Exactly solvable pieces for the spin-1/2 Heisenberg model on the breathing kagome lattice, J = (1/4, 1)

Spins 1/2 sit on the infinite breathing kagome lattice. Its 2D cell has three sites (A1 to A3), and A2(1,−1) is A2 shifted by (1,−1) cells. Each cell's six bonds form two symmetry classes:
class 1, J₁ = 1/4: A1–A2, A1–A3, A2–A3 (making triangles)
class 2, J₂ = 1: A1–A2(1,−1), A1–A3(0,−1), A2–A3(−1,0) (making triangles)
H = Σ J Sᵢ·Sⱼ counts each bond once, with ħ = 1. Bound the ground-state energy per site, e.

Decimal bounds are rounded outwards (lower ones down, upper ones up). Gaps and percentages come from the printed numbers.

Let cₖ be the mean of ⟨S·S⟩ over class k. The classes have 1 and 1 bonds per site, so e = (1/4)c₁ + c₂. An operator inequality on a small piece, averaged over its symmetry copies, constrains c₁ and c₂ in any state. Minimizing e under such constraints gives a lower bound. A piece's sites are numbered as listed, and a sum of spins shares its letter with its quantum number.

Single bonds allow −3/4 ≤ c₁, c₂ ≤ 1/4, so e ≥ −15/16, with the optimum c = (−3/4, −3/4).

Stars.
(a) On the two-arm star {A1, A3(0,−1), A2(1,−1)}, K = S₂+S₃ and T = S₁+K give S₁·K = (1/2)T(T+1) − (1/2)K(K+1) − 3/8, with minimum −1 at (K, T) = (1, 1/2) (next 0 at (0, 1/2), then 1/2 at (1, 3/2)). Its two bonds of class 2 give 2c₂ ≥ −1, which the last optimum's −3/2 violates.
(b) On the three-arm star {A1, A2, A3(0,−1), A2(1,−1)}, K = S₂+S₃+S₄ and T = S₁+K give S₁·K = (1/2)T(T+1) − (1/2)K(K+1) − 3/8, with minimum −5/4 at (K, T) = (3/2, 1) (next −3/4 at (1/2, 0), then 1/4 at (1/2, 1)). Its bonds 1–2 (class 1) and 1–3, 1–4 (class 2) give c₁ + 2c₂ ≥ −5/4, which the last optimum's −9/4 violates.
By (a) and (b), e = (1/4)(2c₂) + (1/4)(c₁ + 2c₂) ≥ −1/4 − 5/16 = −9/16, now at c = (−1/4, −1/2).

Simplices.
(c) On the triangle {A1, A3(0,−1), A2(1,−1)}, T = S₁+S₂+S₃ gives S₁·S₂ + S₁·S₃ + S₂·S₃ = (1/2)T(T+1) − 9/8, with minimum −3/4 at T = 1/2 (next 3/4 at 3/2). Its three bonds of class 2 give 3c₂ ≥ −3/4, which the last optimum's −3/2 violates.
(d) The triangle {A1, A2, A3} has the levels of (c). Its three bonds of class 1 give 3c₁ ≥ −3/4, which the last optimum's −3/4 just meets.
By (c) and (d), e = (1/3)(3c₂) + (1/12)(3c₁) ≥ −1/4 − 1/16 = −5/16, now at c = (−1/4, −1/4).

Pieces with weighted inner bonds gain nothing, as c = (−1/4, −1/4) still satisfies all 12 inequalities kept for these pieces, which aren't listed here.

Trial states give upper bounds.
Point the spins in a plane, with A1 at 0°, A2 at 120°, A3 at 240° in every cell. Then c₁ = (1/4)cos 120° and c₂ = (1/4)cos 120°, so e ≤ −5/32 = −0.15625.
Or isolate the bond {A1, A2} and the bonds {A3, A1(0,1)} and {A2(0,1), A3(−1,1)}, repeated by (1,0) and (1,−2). Rotation-averaged ground states make all other bonds vanish. So e ≤ (−3/16 − 2 × 3/4)/6 = −9/32 = −0.28125.

Each row keeps the pieces above it, except in the last column. Gaps run from the exact fractions above to the −9/32 of the product of pieces, relative to its magnitude.
pieces added | inequalities kept for these pieces (the strongest for each left side) | e ≥ | gap | e ≥ from these and single bonds
single bonds | 4 | −0.9375 | 233% | −0.9375
stars | 5 | −0.5625 | 100% | −0.5625
simplices | 2 | −0.3125 | 11% | −0.3125
pieces with weighted inner bonds | 12 | −0.3125 | 11% | −0.4875
The last column also rests on:
  2c₁ + 5c₂ ≥ −9/4, from weights 2 (1–2, 1–3, 1–4) and 1 (3–4) on the tailed triangle {A1, A2, A3(0,−1), A2(1,−1)}
  for pieces with weighted inner bonds, e = (3/20)(−c₁) + (1/5)(2c₁ + 5c₂) ≥ −3/80 − 9/20 = −39/80
Of the inequalities kept in all rows together, 14 aren't printed above, as no bound in the table needs them.

So −0.3125 ≤ e ≤ −0.2812. The product of pieces, with c = (−1/8, −1/4), leaves slack 0 in (c) and 3/8 in (d). Multiplied by 1/3 and 1/12, that is 0% and 100% of the gap of 1/32. With e ≤ −9/32, single bonds and the lettered inequalities force −0.250 ≤ c₁ ≤ −0.125; −0.250 ≤ c₂ ≤ −0.218.